Which orbitals need the T2′ condition

Example 1: the molecule C₂H₄ClNS (SMILES CC1SN1Cl), in the valence orbitals of 6-31G

The molecule C₂H₄ClNS (SMILES CC1SN1Cl, with its heavy atoms numbered from the left). Its nuclei are fixed at these points, in Å:
C1 0.106 1.134 −2.003
C2 −0.418 0.414 −0.794
S −0.025 −1.313 −0.585
N 0.526 0.104 0.229
Cl −0.041 0.374 1.877
H6 0.101 2.206 −1.816
H7 1.124 0.814 −2.209
H8 −0.521 0.923 −2.866
H9 −1.422 0.697 −0.479
We keep 30 electrons in 24 localized RHF/6-31G valence orbitals, freeze 26 core electrons and leave out everything beyond the span of the intrinsic atomic orbitals (built on a minimal ANO-RCC basis). Filled in Hartree–Fock: 1 = σ(C1–C2), 2 = σ(C1–H6), 3 = σ(C1–H7), 4 = σ(C1–H8), 5 = σ(C2–S), 6 = σ(C2–N), 7 = σ(C2–H9), 8 = s(S), 9 = p(S), 10 = σ(S–N), 11 = sp(N), 12 = σ(N–Cl), 13 = s(Cl), 14 = p(Cl), 15 = p′(Cl). Empty: 16 = σ*(C1–C2), 17 = σ*(C1–H6), 18 = σ*(C1–H7), 19 = σ*(C1–H8), 20 = σ*(C2–S), 21 = σ*(C2–N), 22 = σ*(C2–H9), 23 = σ*(S–N), 24 = σ*(N–Cl).

H is the Hamiltonian in these orbitals, defined by its integrals rounded to doubles, and E₀ is its lowest singlet energy, in this finite basis and not the continuum. Energies are in millihartree, measured from the Hartree–Fock energy, rounded to −989.26307 hartree. Hartree–Fock means the solution that our iterations reach, which need not be the lowest. Bounds are proved, rounding errors included, and other numbers are only computed. The bounds are rounded outwards, and the windows between them come from the printed numbers, as do percentages. A solve can stop short of its optimum, usually by under 0.1 millihartree, so two solves of the same program can differ slightly.

A lower bound L comes from a semidefinite program that writes H − L as a sum of squares, plus terms that vanish at this electron number and spin. The P, Q and G conditions supply the squares O†O in which O is a sum of terms a_p a_q (P), of terms a†_p a†_q (Q), or of terms a†_p a_q and a constant (G). The T2′ condition supplies (C + u)†(C + u) + (C + v)(C + v)†, whose three-body parts cancel. Here C is a sum of cubic terms a†_p a_q a_r, and u and v are sums of single annihilators. We use the doublet part of T2′, in which C has spin ½ and is a sum of terms E_pq a_r, where E_pq = a†_p↑ a_q↑ + a†_p↓ a_q↓. The dual program minimizes the energy over one- and two-electron density matrices that give the vanishing terms a zero mean and no allowed square a negative one. No real state need have these relaxed density matrices. A square's mean is a quadratic form in its coefficients, so each condition says that this form's matrix has no negative eigenvalue. To write it, we normal-order the terms with respect to Hartree–Fock, and count distinct products of spin-orbital operators as orthonormal.

An upper bound comes from a trial state, for which we try two or more choices of orbitals and starting point, suggested by a rough solve with T2′, and keep the most promising. Apart from the bound, we compute the state's second-order perturbation correction, from a random sample of its terms if there are too many to sum.

A selected-CI trial state of about 500,000 determinants in localized orbitals gives E₀ ≤ −244.8, and second-order perturbation theory would lower its energy by 1.6. P, Q and G give E₀ ≥ −326.8, so the window between the bounds is 82.0 wide.

The whole T2′ matrix has rows for 24³ = 13824 index triples pqr. It gives E₀ ≥ −249.0, a window of 4.2. To see which orbitals it needs, we now allow only the triples with at least one index in a set A, and let u and v range over all orbitals. Each round tries adding each group of orbitals to A, and keeps the change that gains most per new triple. We stop once we have 94% of the whole matrix's gain or 70% of its triples, or when only one group is left. A group's change in occupation is the sum of |occupation − Hartree–Fock occupation| over its orbitals.
group | orbitals | change in occupation in the trial state | in the relaxed density matrices of P, Q and G
σ(C1–C2) | 1, 16 | 0.050 | 0.076
σ(C1–H6) | 2, 17 | 0.044 | 0.062
σ(C1–H7) | 3, 18 | 0.044 | 0.061
σ(C1–H8) | 4, 19 | 0.044 | 0.062
σ(C2–S) | 5, 20 | 0.090 | 0.127
σ(C2–N) | 6, 21 | 0.065 | 0.087
σ(C2–H9) | 7, 22 | 0.046 | 0.068
filled(S) | 8, 9 | 0.016 | 0.032
σ(S–N) | 10, 23 | 0.099 | 0.136
sp(N) | 11 | 0.014 | 0.035
σ(N–Cl) | 12, 24 | 0.108 | 0.145
filled(Cl) | 13–15 | 0.008 | 0.013

Before trying a change, we find the lowest and the fifth-lowest eigenvalue of the enlarged T2′ matrix at the present relaxed density matrices, in thousandths. A negative eigenvalue is a violation, and any above −0.05 is shown as 0. We also find the excess pair energy: how much lower the relaxed density matrices put the mean of H's double excitations ij → ab, from occupied to empty orbitals, than the trial state does. It counts the excitations whose four indices would contain an allowed triple for the first time. We leave it out where it is negligible for every change, and altogether if the relaxed one-electron density matrix, with either none or all of the triples, is far from the trial state's.

Round 1, with A empty.
change | new triples | lowest eigenvalue | fifth | excess pair energy
σ(C1–C2) | 3176 | −26.2 | −15.1 | 33.0
σ(C1–H6) | 3176 | −19.2 | −12.7 | 16.7
σ(C1–H7) | 3176 | −19.4 | −13.3 | 16.4
σ(C1–H8) | 3176 | −19.7 | −12.8 | 16.9
σ(C2–S) | 3176 | −23.6 | −13.1 | 23.3
σ(C2–N) | 3176 | −23.5 | −13.4 | 28.2
σ(C2–H9) | 3176 | −21.2 | −14.3 | 20.4
filled(S) | 3176 | −4.9 | −3.4 | 6.9
σ(S–N) | 3176 | −18.8 | −11.1 | 17.4
sp(N) | 1657 | −6.6 | −4.5 | 8.6
σ(N–Cl) | 3176 | −16.7 | −11.0 | 15.4
filled(Cl) | 4563 | −1.4 | −1.1 | 1.7
Gains (here and below, from the unrounded bounds), largest first: σ(C1–C2) 19.0, σ(C2–N) 16.3, σ(C2–H9) 13.5, σ(C1–H6) 12.2, σ(C1–H8) 12.2, σ(C2–S) 12.2, σ(C1–H7) 12.1, σ(S–N) 9.8, σ(N–Cl) 7.8, filled(S) 2.7, sp(N) 2.4, filled(Cl) 1.3.
We add σ(C1–C2), which allows 24³ − 22³ = 3176 triples and gives E₀ ≥ −307.8, a window of 63.0.

Round 2, with A = {1, 16}.
change | new triples | lowest eigenvalue | fifth | excess pair energy
σ(C1–H6) | 2648 | −15.8 | −8.7 | 5.8
σ(C1–H7) | 2648 | −16.7 | −8.7 | 5.6
σ(C1–H8) | 2648 | −15.7 | −8.6 | 5.9
σ(C2–S) | 2648 | −20.2 | −10.9 | 13.1
σ(C2–N) | 2648 | −21.3 | −10.7 | 17.1
σ(C2–H9) | 2648 | −17.4 | −9.8 | 10.1
filled(S) | 2648 | −5.4 | −3.8 | 5.5
σ(S–N) | 2648 | −20.2 | −10.7 | 14.8
sp(N) | 1387 | −7.7 | −4.9 | 7.1
σ(N–Cl) | 2648 | −20.8 | −10.6 | 12.6
filled(Cl) | 3789 | −1.9 | −1.4 | 1.4
Gains, largest first: σ(C2–N) 17.9, σ(C2–S) 14.3, σ(C2–H9) 12.8, σ(C1–H6) 11.7, σ(C1–H7) 11.7, σ(C1–H8) 11.7, σ(S–N) 11.1, σ(N–Cl) 9.5, filled(S) 4.4, sp(N) 4.1, filled(Cl) 2.2.
We add σ(C2–N), which allows 24³ − 20³ = 5824 triples and gives E₀ ≥ −289.9, a window of 45.1.

Round 3, with A = {1, 6, 16, 21}.
change | new triples | lowest eigenvalue | fifth | excess pair energy
σ(C1–H6) | 2168 | −14.1 | −7.6 | 5.0
σ(C1–H7) | 2168 | −14.6 | −7.7 | 4.8
σ(C1–H8) | 2168 | −13.9 | −7.7 | 4.8
σ(C2–S) | 2168 | −14.8 | −6.2 | 8.1
σ(C2–H9) | 2168 | −12.3 | −5.9 | 5.4
filled(S) | 2168 | −4.7 | −3.1 | 4.7
σ(S–N) | 2168 | −16.2 | −7.2 | 8.5
sp(N) | 1141 | −7.0 | −3.9 | 3.1
σ(N–Cl) | 2168 | −17.6 | −7.3 | 6.7
filled(Cl) | 3087 | −2.2 | −1.1 | 1.0
Gains, largest first: σ(C1–H6) 10.9, σ(C1–H7) 10.7, σ(C1–H8) 10.7, σ(C2–S) 10.0, σ(S–N) 9.3, σ(N–Cl) 8.6, σ(C2–H9) 8.1, sp(N) 4.5, filled(S) 4.4, filled(Cl) 2.5.
We add σ(C1–H6), which allows 24³ − 18³ = 7992 triples and gives E₀ ≥ −279.0, a window of 34.2.

Round 4, with A = {1, 2, 6, 16, 17, 21}.
change | new triples | lowest eigenvalue | fifth | excess pair energy
σ(C1–H7) | 1736 | −9.9 | −3.9 | 2.3
σ(C1–H8) | 1736 | −8.9 | −3.8 | 2.4
σ(C2–S) | 1736 | −12.8 | −5.6 | 6.9
σ(C2–H9) | 1736 | −11.7 | −5.5 | 4.9
filled(S) | 1736 | −4.0 | −2.9 | 4.3
σ(S–N) | 1736 | −14.7 | −6.7 | 8.2
sp(N) | 919 | −6.6 | −3.7 | 3.0
σ(N–Cl) | 1736 | −15.0 | −6.9 | 6.5
filled(Cl) | 2457 | −2.1 | −1.0 | 1.0
Gains, largest first: σ(S–N) 9.0, σ(C2–S) 9.0, σ(N–Cl) 8.4, σ(C2–H9) 7.5, σ(C1–H8) 4.9, σ(C1–H7) 4.8, sp(N) 4.4, filled(S) 4.3, filled(Cl) 2.5.
We add σ(S–N), which allows 24³ − 16³ = 9728 triples and gives E₀ ≥ −270.0, a window of 25.2.

So 70% of the triples gain 56.8 of the possible 77.8, or 73%.

Example 2: the molecule C₃H₃NS (SMILES C=C1N=CS1) with its H6–C1–C2–S dihedral at 115°, in STO-3G

The definitions and methods carry over from above, with every symbol now referring to this example.

The molecule C₃H₃NS (SMILES C=C1N=CS1, with its heavy atoms numbered from the left), turned about its C1–C2 bond so that the dihedral H6–C1–C2–S is 115° (from 180°). Its nuclei are fixed at these points, in Å:
C1 −0.087 0.231 −1.996
C2 −0.091 −0.094 −0.723
N −0.421 −1.267 −0.033
C4 −0.173 −0.805 1.14
S 0.342 0.841 0.793
H6 0.587 −0.261 −2.676
H7 −0.747 0.984 −2.387
H8 −0.258 −1.299 2.089
We keep 26 electrons in 23 localized RHF/STO-3G orbitals, and freeze 18 core electrons. Filled in Hartree–Fock: 1 = σ(C1–C2), 2 = π(C1–C2), 3 = σ(C1–H6), 4 = σ(C1–H7), 5 = σ(C2–N), 6 = σ(C2–S), 7 = sp(N), 8 = σ(N–C4), 9 = π(N–C4), 10 = σ(C4–S), 11 = σ(C4–H8), 12 = s(S), 13 = p(S). Empty: 14 = σ*(C1–C2), 15 = π*(C1–C2), 16 = σ*(C1–H6), 17 = σ*(C1–H7), 18 = σ*(C2–N), 19 = σ*(C2–S), 20 = σ*(N–C4), 21 = π*(N–C4), 22 = σ*(C4–S), 23 = σ*(C4–H8).

Energies are in millihartree, measured from the Hartree–Fock energy, rounded to −560.66819 hartree.

A selected-CI trial state of about 1 million determinants in localized orbitals gives E₀ ≤ −348.7, and second-order perturbation theory would lower its energy by 3.2. P, Q and G give E₀ ≥ −488.2, so the window between the bounds is 139.5 wide.

The whole T2′ matrix has rows for 23³ = 12167 index triples pqr. It gives E₀ ≥ −358.8, a window of 10.1. To see which orbitals it needs, we now allow only the triples with at least two indices in a set A, and let u and v range over all orbitals. Each round tries adding each group of orbitals to A, and keeps the change that gains most.
group | orbitals | change in occupation in the trial state | in the relaxed density matrices of P, Q and G
σ(C1–C2) | 1, 14 | 0.038 | 0.060
π(C1–C2) | 2, 15 | 0.444 | 0.591
σ(C1–H6) | 3, 16 | 0.055 | 0.087
σ(C1–H7) | 4, 17 | 0.055 | 0.086
σ(C2–N) | 5, 18 | 0.068 | 0.116
σ(C2–S) | 6, 19 | 0.117 | 0.193
sp(N) | 7 | 0.012 | 0.049
σ(N–C4) | 8, 20 | 0.044 | 0.067
π(N–C4) | 9, 21 | 0.249 | 0.359
σ(C4–S) | 10, 22 | 0.076 | 0.120
σ(C4–H8) | 11, 23 | 0.042 | 0.066
s(S) | 12 | 0.011 | 0.021
p(S) | 13 | 0.015 | 0.062

Round 1, with A empty.
change | new triples | lowest eigenvalue | fifth | excess pair energy
σ(C1–C2) | 260 | −5.0 | −3.1 | 14.5
π(C1–C2) | 260 | −1.7 | 0 | 16.1
σ(C1–H6) | 260 | −4.6 | −3.2 | 7.7
σ(C1–H7) | 260 | −4.8 | −3.2 | 7.7
σ(C2–N) | 260 | −2.0 | −0.5 | 17.5
σ(C2–S) | 260 | −2.2 | 0 | 15.6
sp(N) | 67 | 0 | 0 | 4.7
σ(N–C4) | 260 | −4.1 | −2.8 | 14.4
π(N–C4) | 260 | −3.4 | 0 | 19.9
σ(C4–S) | 260 | −6.0 | −3.4 | 14.4
σ(C4–H8) | 260 | −5.8 | −4.8 | 9.5
s(S) | 67 | 0 | 0 | 1.9
p(S) | 67 | 0 | 0 | 2.0
Gains (here and below, from the unrounded bounds), largest first: σ(C4–H8) 2.4, σ(C1–C2) 1.4, σ(C1–H6) 1.0, σ(C1–H7) 1.0, σ(N–C4) 0.98, σ(C4–S) 0.51, π(N–C4) 0.19, σ(C2–N) 0.08, σ(C2–S) 0.02, π(C1–C2) 0.01, sp(N) 0.00, s(S) 0.00, p(S) 0.00.
We add σ(C4–H8), which allows 2³ + 3·2²·21 = 260 triples and gives E₀ ≥ −485.8, a window of 137.1.

Round 2, with A = {11, 23}.
change | new triples | lowest eigenvalue | fifth | excess pair energy
σ(C1–C2) | 716 | −5.5 | −3.9 | 15.1
π(C1–C2) | 716 | −4.3 | −2.7 | 16.9
σ(C1–H6) | 716 | −5.0 | −3.7 | 7.8
σ(C1–H7) | 716 | −5.2 | −3.7 | 7.8
σ(C2–N) | 716 | −5.6 | −3.7 | 20.0
σ(C2–S) | 716 | −4.6 | −3.2 | 16.8
sp(N) | 307 | −2.5 | −1.8 | 6.3
σ(N–C4) | 716 | −8.7 | −7.7 | 17.6
π(N–C4) | 716 | −9.5 | −5.9 | 19.8
σ(C4–S) | 716 | −9.7 | −8.1 | 17.9
s(S) | 307 | −1.2 | −0.8 | 2.3
p(S) | 307 | −2.1 | −1.3 | 2.3
Gains, largest first: σ(N–C4) 6.1, σ(C4–S) 5.7, π(N–C4) 4.6, σ(C1–C2) 2.0, σ(C2–N) 1.9, σ(C1–H6) 1.3, σ(C1–H7) 1.3, σ(C2–S) 1.1, π(C1–C2) 0.92, sp(N) 0.76, p(S) 0.34, s(S) 0.28.
We add σ(N–C4), which allows 4³ + 3·4²·19 = 976 triples and gives E₀ ≥ −479.8, a window of 131.1.

Round 3, with A = {8, 11, 20, 23}.
change | new triples | lowest eigenvalue | fifth | excess pair energy
σ(C1–C2) | 1076 | −6.3 | −4.9 | 16.3
π(C1–C2) | 1076 | −7.8 | −4.6 | 17.9
σ(C1–H6) | 1076 | −6.1 | −4.3 | 7.9
σ(C1–H7) | 1076 | −6.0 | −4.3 | 7.9
σ(C2–N) | 1076 | −7.2 | −5.5 | 20.8
σ(C2–S) | 1076 | −6.5 | −4.3 | 17.7
sp(N) | 499 | −4.9 | −3.2 | 7.3
π(N–C4) | 1076 | −11.2 | −7.5 | 16.7
σ(C4–S) | 1076 | −10.5 | −8.1 | 15.5
s(S) | 499 | −1.5 | −1.0 | 2.4
p(S) | 499 | −2.7 | −1.8 | 2.7
Gains, largest first: π(N–C4) 9.3, σ(C4–S) 7.8, σ(C2–N) 5.6, sp(N) 3.5, σ(C1–C2) 3.3, σ(C2–S) 3.3, π(C1–C2) 2.8, σ(C1–H6) 1.8, σ(C1–H7) 1.8, p(S) 1.0, s(S) 0.72.
We add π(N–C4), which allows 6³ + 3·6²·17 = 2052 triples and gives E₀ ≥ −470.5, a window of 121.8.

Round 4, with A = {8, 9, 11, 20, 21, 23}.
change | new triples | lowest eigenvalue | fifth | excess pair energy
σ(C1–C2) | 1340 | −8.0 | −6.2 | 17.3
π(C1–C2) | 1340 | −16.9 | −12.7 | 21.8
σ(C1–H6) | 1340 | −8.8 | −6.1 | 8.5
σ(C1–H7) | 1340 | −8.6 | −6.1 | 8.5
σ(C2–N) | 1340 | −12.7 | −8.7 | 19.2
σ(C2–S) | 1340 | −16.0 | −10.7 | 19.0
sp(N) | 643 | −6.4 | −4.0 | 6.0
σ(C4–S) | 1340 | −15.2 | −11.0 | 13.0
s(S) | 643 | −2.2 | −1.5 | 3.1
p(S) | 643 | −7.9 | −5.4 | 7.0
Gains, largest first: σ(C2–N) 13.4, σ(C4–S) 13.1, π(C1–C2) 9.8, σ(C2–S) 8.4, sp(N) 6.0, σ(C1–C2) 5.7, p(S) 3.6, σ(C1–H6) 3.3, σ(C1–H7) 3.3, s(S) 1.4.
We add σ(C2–N), which allows 8³ + 3·8²·15 = 3392 triples and gives E₀ ≥ −457.0, a window of 108.3.

Round 5, with A = {5, 8, 9, 11, 18, 20, 21, 23}.
change | new triples | lowest eigenvalue | fifth | excess pair energy
σ(C1–C2) | 1508 | −11.4 | −8.5 | 18.4
π(C1–C2) | 1508 | −17.7 | −12.5 | 18.3
σ(C1–H6) | 1508 | −10.5 | −7.4 | 9.5
σ(C1–H7) | 1508 | −10.0 | −7.3 | 9.5
σ(C2–S) | 1508 | −18.9 | −12.0 | 19.8
sp(N) | 739 | −5.9 | −3.6 | 2.7
σ(C4–S) | 1508 | −15.9 | −11.1 | 12.3
s(S) | 739 | −2.4 | −1.9 | 3.4
p(S) | 739 | −9.6 | −6.7 | 6.3
Gains, largest first: σ(C4–S) 15.7, π(C1–C2) 15.1, σ(C2–S) 15.0, σ(C1–C2) 11.0, sp(N) 6.9, σ(C1–H7) 6.0, σ(C1–H6) 5.8, p(S) 5.2, s(S) 2.1.
We add σ(C4–S), which allows 10³ + 3·10²·13 = 4900 triples and gives E₀ ≥ −441.4, a window of 92.7.

Round 6, with A = {5, 8–11, 18, 20–23}.
change | new triples | lowest eigenvalue | fifth | excess pair energy
σ(C1–C2) | 1580 | −11.2 | −8.5 | 18.4
π(C1–C2) | 1580 | −18.4 | −12.3 | 18.0
σ(C1–H6) | 1580 | −10.7 | −7.4 | 9.5
σ(C1–H7) | 1580 | −10.0 | −7.3 | 9.6
σ(C2–S) | 1580 | −17.3 | −10.9 | 16.9
sp(N) | 787 | −6.3 | −3.6 | 2.2
s(S) | 787 | −3.1 | −1.9 | 1.7
p(S) | 787 | −6.6 | −4.2 | 2.6
Gains, largest first: σ(C2–S) 17.4, π(C1–C2) 16.6, σ(C1–C2) 12.2, sp(N) 7.1, σ(C1–H7) 6.6, σ(C1–H6) 6.4, p(S) 4.2, s(S) 2.9.
We add σ(C2–S), which allows 12³ + 3·12²·11 = 6480 triples and gives E₀ ≥ −424.0, a window of 75.3.

Round 7, with A = {5, 6, 8–11, 18–23}.
change | new triples | lowest eigenvalue | fifth | excess pair energy
σ(C1–C2) | 1556 | −9.7 | −8.0 | 14.8
π(C1–C2) | 1556 | −18.0 | −12.4 | 15.2
σ(C1–H6) | 1556 | −11.7 | −8.0 | 10.5
σ(C1–H7) | 1556 | −11.7 | −7.8 | 10.3
sp(N) | 787 | −6.0 | −2.9 | 1.2
s(S) | 787 | −2.3 | −1.4 | 0.7
p(S) | 787 | −5.0 | −3.2 | 0.8
Gains, largest first: π(C1–C2) 21.4, σ(C1–C2) 13.8, σ(C1–H6) 9.4, σ(C1–H7) 9.2, sp(N) 7.0, p(S) 4.4, s(S) 1.9.
We add π(C1–C2), which allows 14³ + 3·14²·9 = 8036 triples and gives E₀ ≥ −402.6, a window of 53.9.

Round 8, with A = {2, 5, 6, 8–11, 15, 18–23}.
change | new triples | lowest eigenvalue | fifth | excess pair energy
σ(C1–C2) | 1436 | −10.2 | −7.7 | 9.3
σ(C1–H6) | 1436 | −10.7 | −7.9 | 7.5
σ(C1–H7) | 1436 | −10.6 | −7.9 | 7.4
sp(N) | 739 | −3.7 | −1.6 | 0.3
s(S) | 739 | −2.0 | −0.9 | 0.3
p(S) | 739 | −3.0 | −2.1 | 0.2
Gains, largest first: σ(C1–C2) 15.2, σ(C1–H6) 12.2, σ(C1–H7) 12.2, sp(N) 5.4, p(S) 3.2, s(S) 1.6.
We add σ(C1–C2), which allows 16³ + 3·16²·7 = 9472 triples and gives E₀ ≥ −387.5, a window of 38.8.

So 78% of the triples gain 100.7 of the possible 129.4, or 78%.

Example 3: the molecule C₂H₆FN (SMILES CCNF) with its C2–N bond stretched to 1.70 Å, in the valence orbitals of 6-31G

The definitions and methods carry over from above, with every symbol now referring to this example.

The molecule C₂H₆FN (SMILES CCNF, with its heavy atoms numbered from the left), with its C2–N bond stretched from 1.44 to 1.70 Å. Its nuclei are fixed at these points, in Å:
C1 −0.064 0.499 −1.615
C2 0.362 −0.626 −0.675
N −0.351 −0.582 0.868
F 0.111 0.57 1.558
H5 0.194 1.465 −1.185
H6 0.443 0.401 −2.571
H7 −1.139 0.469 −1.787
H8 0.081 −1.6 −1.084
H9 1.444 −0.613 −0.526
H10 −1.357 −0.411 0.796
We keep 26 electrons in 22 localized RHF/6-31G valence orbitals, freeze 8 core electrons and leave out everything beyond the span of the intrinsic atomic orbitals (built on a minimal ANO-RCC basis). Filled in Hartree–Fock: 1 = σ(C1–C2), 2 = σ(C1–H5), 3 = σ(C1–H6), 4 = σ(C1–H7), 5 = σ(C2–N), 6 = σ(C2–H8), 7 = σ(C2–H9), 8 = sp(N), 9 = σ(N–F), 10 = σ(N–H10), 11 = s(F), 12 = p(F), 13 = p′(F). Empty: 14 = σ*(C1–C2), 15 = σ*(C1–H5), 16 = σ*(C1–H6), 17 = σ*(C1–H7), 18 = σ*(C2–N), 19 = σ*(C2–H8), 20 = σ*(C2–H9), 21 = σ*(N–F), 22 = σ*(N–H10).

Energies are in millihartree, measured from the Hartree–Fock energy, rounded to −232.92426 hartree.

A selected-CI trial state of about 1 million determinants in localized orbitals gives E₀ ≤ −230.5, and second-order perturbation theory would lower its energy by 0.31. P, Q and G give E₀ ≥ −301.3, so the window between the bounds is 70.8 wide.

The whole T2′ matrix has rows for 22³ = 10648 index triples pqr. It gives E₀ ≥ −232.5, a window of 2.0. To see which orbitals it needs, we now allow only the triples with at least two indices in a set A, and let u and v range over all orbitals. Each round tries adding each group of orbitals to A, and keeps the change that gains most.
group | orbitals | change in occupation in the trial state | in the relaxed density matrices of P, Q and G
σ(C1–C2) | 1, 14 | 0.052 | 0.076
C1–H bonds | 2–4, 15–17 | 0.135 | 0.184
σ(C2–N) | 5, 18 | 0.104 | 0.132
C2–H bonds | 6, 7, 19, 20 | 0.094 | 0.133
sp(N) | 8 | 0.011 | 0.028
σ(N–F) | 9, 21 | 0.106 | 0.125
σ(N–H10) | 10, 22 | 0.051 | 0.064
s(F) | 11 | 0.004 | 0.005
p(F) | 12 | 0.001 | 0.003
p′(F) | 13 | 0.002 | 0.004

Round 1, with A empty.
change | new triples | lowest eigenvalue | fifth | excess pair energy
σ(C1–C2) | 248 | −5.6 | −4.5 | 11.1
C1–H bonds | 1944 | −20.5 | −16.2 | 23.4
σ(C2–N) | 248 | −5.7 | −2.4 | 10.5
C2–H bonds | 928 | −13.0 | −11.0 | 19.0
sp(N) | 64 | −0.1 | 0 | 2.1
σ(N–F) | 248 | −4.2 | −1.2 | 6.4
σ(N–H10) | 248 | −4.0 | −3.1 | 5.6
s(F) | 64 | 0 | 0 | 0.1
p(F) | 64 | 0 | 0 | 0.1
p′(F) | 64 | 0 | 0 | 0.1
Gains (here and below, from the unrounded bounds), largest first: C1–H bonds 17.0, C2–H bonds 9.4, σ(C1–C2) 2.0, σ(N–H10) 1.0, σ(C2–N) 0.61, σ(N–F) 0.23, sp(N) 0.01, s(F) 0.01, p(F) 0.01, p′(F) 0.01.
We add C1–H bonds, which allows 6³ + 3·6²·16 = 1944 triples and gives E₀ ≥ −284.4, a window of 53.9.

Round 2, with A = {2–4, 15–17}.
change | new triples | lowest eigenvalue | fifth | excess pair energy
σ(C1–C2) | 1256 | −11.8 | −6.0 | 9.1
σ(C2–N) | 1256 | −7.5 | −6.0 | 12.3
C2–H bonds | 2656 | −17.5 | −16.0 | 20.5
sp(N) | 604 | −3.2 | −1.8 | 2.5
σ(N–F) | 1256 | −7.5 | −3.8 | 6.7
σ(N–H10) | 1256 | −9.8 | −4.6 | 5.9
s(F) | 604 | −0.6 | −0.2 | 0.2
p(F) | 604 | −0.4 | −0.2 | 0.1
p′(F) | 604 | −0.6 | −0.3 | 0.2
Gains, largest first: C2–H bonds 14.8, σ(C1–C2) 8.1, σ(C2–N) 3.9, σ(N–H10) 1.9, σ(N–F) 1.2, sp(N) 0.55, p′(F) 0.13, s(F) 0.11, p(F) 0.07.
We add C2–H bonds, which allows 10³ + 3·10²·12 = 4600 triples and gives E₀ ≥ −269.6, a window of 39.1.

Round 3, with A = {2–4, 6, 7, 15–17, 19, 20}.
change | new triples | lowest eigenvalue | fifth | excess pair energy
σ(C1–C2) | 1448 | −8.4 | −6.9 | 6.6
σ(C2–N) | 1448 | −10.7 | −7.3 | 11.1
sp(N) | 724 | −3.9 | −2.1 | 3.1
σ(N–F) | 1448 | −8.4 | −5.6 | 8.0
σ(N–H10) | 1448 | −10.8 | −5.3 | 6.7
s(F) | 724 | −0.5 | −0.3 | 0.2
p(F) | 724 | −0.5 | −0.3 | 0.2
p′(F) | 724 | −0.6 | −0.4 | 0.3
Gains, largest first: σ(C1–C2) 11.6, σ(C2–N) 9.9, σ(N–H10) 3.5, σ(N–F) 3.3, sp(N) 1.4, p′(F) 0.31, s(F) 0.26, p(F) 0.20.
We add σ(C1–C2), which allows 12³ + 3·12²·10 = 6048 triples and gives E₀ ≥ −258.0, a window of 27.5.

Round 4, with A = {1–4, 6, 7, 14–17, 19, 20}.
change | new triples | lowest eigenvalue | fifth | excess pair energy
σ(C2–N) | 1400 | −8.9 | −6.0 | 7.3
sp(N) | 712 | −3.5 | −2.1 | 3.5
σ(N–F) | 1400 | −8.1 | −4.9 | 7.5
σ(N–H10) | 1400 | −9.5 | −5.0 | 6.5
s(F) | 712 | −0.3 | −0.2 | 0.2
p(F) | 712 | −0.5 | −0.3 | 0.2
p′(F) | 712 | −0.6 | −0.4 | 0.3
Gains, largest first: σ(C2–N) 8.9, σ(N–H10) 4.3, σ(N–F) 3.9, sp(N) 2.0, p′(F) 0.37, s(F) 0.30, p(F) 0.23.
We add σ(C2–N), which allows 14³ + 3·14²·8 = 7448 triples and gives E₀ ≥ −249.1, a window of 18.6.

Round 5, with A = {1–7, 14–20}.
change | new triples | lowest eigenvalue | fifth | excess pair energy
sp(N) | 652 | −4.4 | −3.5 | 4.3
σ(N–F) | 1256 | −7.9 | −5.7 | 7.2
σ(N–H10) | 1256 | −8.3 | −7.0 | 7.6
s(F) | 652 | −0.7 | −0.3 | 0.3
p(F) | 652 | −0.5 | −0.3 | 0.3
p′(F) | 652 | −0.6 | −0.3 | 0.3
Gains, largest first: σ(N–H10) 7.5, σ(N–F) 7.0, sp(N) 3.2, s(F) 0.52, p′(F) 0.41, p(F) 0.29.
We add σ(N–H10), which allows 16³ + 3·16²·6 = 8704 triples and gives E₀ ≥ −241.6, a window of 11.1.

So 82% of the triples gain 59.7 of the possible 68.8, or 87%.

Example 4: the molecule C₄H₇Cl (SMILES C=C(Cl)CC), in the valence orbitals of 6-31G

The definitions and methods carry over from above, with every symbol now referring to this example.

The molecule C₄H₇Cl (SMILES C=C(Cl)CC, with its heavy atoms numbered from the left). Its nuclei are fixed at these points, in Å:
C1 −0.238 −1.708 −0.708
C2 0.116 −0.533 −0.221
Cl 0.009 0.885 −1.22
C4 0.603 −0.263 1.167
C5 −0.428 0.526 1.974
H6 −0.176 −2.593 −0.099
H7 −0.593 −1.832 −1.715
H8 0.806 −1.216 1.657
H9 1.533 0.307 1.117
H10 −0.053 0.717 2.976
H11 −1.358 −0.033 2.05
H12 −0.636 1.479 1.493
We keep 30 electrons in 27 localized RHF/6-31G valence orbitals, freeze 18 core electrons and leave out everything beyond the span of the intrinsic atomic orbitals (built on a minimal ANO-RCC basis). Filled in Hartree–Fock: 1 = σ(C1–C2), 2 = π(C1–C2), 3 = σ(C1–H6), 4 = σ(C1–H7), 5 = σ(C2–Cl), 6 = σ(C2–C4), 7 = s(Cl), 8 = p(Cl), 9 = p′(Cl), 10 = σ(C4–C5), 11 = σ(C4–H8), 12 = σ(C4–H9), 13 = σ(C5–H10), 14 = σ(C5–H11), 15 = σ(C5–H12). Empty: 16 = σ*(C1–C2), 17 = π*(C1–C2), 18 = σ*(C1–H6), 19 = σ*(C1–H7), 20 = σ*(C2–Cl), 21 = σ*(C2–C4), 22 = σ*(C4–C5), 23 = σ*(C4–H8), 24 = σ*(C4–H9), 25 = σ*(C5–H10), 26 = σ*(C5–H11), 27 = σ*(C5–H12).

Energies are in millihartree, measured from the Hartree–Fock energy, rounded to −614.92349 hartree.

A selected-CI trial state of about 1 million determinants in localized orbitals gives E₀ ≤ −283.7, and second-order perturbation theory would lower its energy by 1.4. P, Q and G give E₀ ≥ −388.0, so the window between the bounds is 104.3 wide.

The whole T2′ matrix has rows for 27³ = 19683 index triples pqr. It gives E₀ ≥ −287.6, a window of 3.9. To see which orbitals it needs, we now allow only the triples with at least two indices in a set A, and let u and v range over all orbitals. Each round tries adding each group of orbitals to A, and keeps the change that gains most.
group | orbitals | change in occupation in the trial state | in the relaxed density matrices of P, Q and G
σ(C1–C2) | 1, 16 | 0.039 | 0.057
π(C1–C2) | 2, 17 | 0.161 | 0.204
C1–H bonds | 3, 4, 18, 19 | 0.086 | 0.120
σ(C2–Cl) | 5, 20 | 0.059 | 0.081
σ(C2–C4) | 6, 21 | 0.050 | 0.075
s(Cl) | 7 | 0.004 | 0.005
p(Cl) | 8 | 0.001 | 0.004
p′(Cl) | 9 | 0.003 | 0.006
σ(C4–C5) | 10, 22 | 0.051 | 0.075
C4–H bonds | 11, 12, 23, 24 | 0.092 | 0.131
C5–H bonds | 13–15, 25–27 | 0.132 | 0.181

Round 1, with A empty.
change | new triples | lowest eigenvalue | fifth | excess pair energy
σ(C1–C2) | 308 | −5.2 | −3.1 | 12.7
π(C1–C2) | 308 | −8.4 | −3.9 | 17.1
C1–H bonds | 1168 | −11.1 | −9.3 | 17.5
σ(C2–Cl) | 308 | −4.0 | −2.3 | 7.7
σ(C2–C4) | 308 | −5.4 | −4.4 | 14.2
s(Cl) | 79 | 0 | 0 | 0.2
p(Cl) | 79 | 0 | 0 | 0.2
p′(Cl) | 79 | 0 | 0 | 0.2
σ(C4–C5) | 308 | −5.1 | −4.2 | 11.3
C4–H bonds | 1168 | −12.3 | −10.5 | 19.9
C5–H bonds | 2484 | −20.6 | −16.3 | 23.5
Gains (here and below, from the unrounded bounds), largest first: C5–H bonds 16.7, C1–H bonds 9.2, C4–H bonds 9.0, σ(C1–C2) 1.7, σ(C2–C4) 1.6, σ(C4–C5) 1.6, π(C1–C2) 1.0, σ(C2–Cl) 0.37, s(Cl) 0.00, p(Cl) 0.00, p′(Cl) 0.00.
We add C5–H bonds, which allows 6³ + 3·6²·21 = 2484 triples and gives E₀ ≥ −371.2, a window of 87.5.

Round 2, with A = {13–15, 25–27}.
change | new triples | lowest eigenvalue | fifth | excess pair energy
σ(C1–C2) | 1676 | −6.2 | −4.1 | 13.1
π(C1–C2) | 1676 | −9.6 | −5.9 | 17.8
C1–H bonds | 3616 | −13.3 | −10.8 | 17.7
σ(C2–Cl) | 1676 | −6.7 | −3.8 | 8.1
σ(C2–C4) | 1676 | −7.2 | −6.3 | 15.9
s(Cl) | 799 | −0.6 | −0.2 | 0.3
p(Cl) | 799 | −0.9 | −0.4 | 0.4
p′(Cl) | 799 | −0.8 | −0.3 | 0.2
σ(C4–C5) | 1676 | −10.6 | −5.8 | 9.3
C4–H bonds | 3616 | −17.0 | −15.1 | 21.7
Gains, largest first: C4–H bonds 14.2, C1–H bonds 10.0, σ(C4–C5) 7.7, σ(C2–C4) 4.6, σ(C1–C2) 2.4, π(C1–C2) 2.4, σ(C2–Cl) 1.2, p(Cl) 0.20, s(Cl) 0.11, p′(Cl) 0.11.
We add C4–H bonds, which allows 10³ + 3·10²·17 = 6100 triples and gives E₀ ≥ −357.0, a window of 73.3.

Round 3, with A = {11–15, 23–27}.
change | new triples | lowest eigenvalue | fifth | excess pair energy
σ(C1–C2) | 2108 | −7.4 | −5.1 | 14.2
π(C1–C2) | 2108 | −11.2 | −7.5 | 19.2
C1–H bonds | 4288 | −14.9 | −11.7 | 18.2
σ(C2–Cl) | 2108 | −8.4 | −5.5 | 9.4
σ(C2–C4) | 2108 | −10.6 | −7.2 | 14.9
s(Cl) | 1039 | −0.6 | −0.4 | 0.3
p(Cl) | 1039 | −0.8 | −0.4 | 0.5
p′(Cl) | 1039 | −0.8 | −0.5 | 0.3
σ(C4–C5) | 2108 | −8.9 | −7.1 | 7.9
Gains, largest first: σ(C4–C5) 12.0, C1–H bonds 11.7, σ(C2–C4) 11.0, π(C1–C2) 5.5, σ(C1–C2) 4.3, σ(C2–Cl) 3.6, p(Cl) 0.32, s(Cl) 0.28, p′(Cl) 0.28.
We add σ(C4–C5), which allows 12³ + 3·12²·15 = 8208 triples and gives E₀ ≥ −345.0, a window of 61.3.

Round 4, with A = {10–15, 22–27}.
change | new triples | lowest eigenvalue | fifth | excess pair energy
σ(C1–C2) | 2180 | −7.2 | −5.0 | 14.1
π(C1–C2) | 2180 | −11.7 | −7.6 | 18.8
C1–H bonds | 4336 | −14.4 | −11.8 | 18.2
σ(C2–Cl) | 2180 | −8.2 | −4.9 | 8.9
σ(C2–C4) | 2180 | −10.2 | −6.0 | 11.0
s(Cl) | 1087 | −0.5 | −0.3 | 0.4
p(Cl) | 1087 | −0.8 | −0.3 | 0.4
p′(Cl) | 1087 | −0.7 | −0.5 | 0.3
Gains, largest first: C1–H bonds 12.3, σ(C2–C4) 10.2, π(C1–C2) 6.9, σ(C1–C2) 5.0, σ(C2–Cl) 4.2, p(Cl) 0.35, s(Cl) 0.34, p′(Cl) 0.33.
We add C1–H bonds, which allows 16³ + 3·16²·11 = 12544 triples and gives E₀ ≥ −332.7, a window of 49.0.

Round 5, with A = {3, 4, 10–15, 18, 19, 22–27}.
change | new triples | lowest eigenvalue | fifth | excess pair energy
σ(C1–C2) | 2036 | −7.1 | −5.5 | 12.0
π(C1–C2) | 2036 | −10.4 | −7.3 | 13.9
σ(C2–Cl) | 2036 | −9.5 | −5.9 | 11.1
σ(C2–C4) | 2036 | −10.4 | −6.6 | 12.0
s(Cl) | 1039 | −0.6 | −0.3 | 0.5
p(Cl) | 1039 | −0.8 | −0.4 | 0.5
p′(Cl) | 1039 | −1.2 | −0.6 | 0.5
Gains, largest first: σ(C2–C4) 13.2, π(C1–C2) 12.9, σ(C1–C2) 10.0, σ(C2–Cl) 7.7, s(Cl) 0.61, p′(Cl) 0.61, p(Cl) 0.56.
We add σ(C2–C4), which allows 18³ + 3·18²·9 = 14580 triples and gives E₀ ≥ −319.5, a window of 35.8.

So 74% of the triples gain 68.5 of the possible 100.4, or 68%.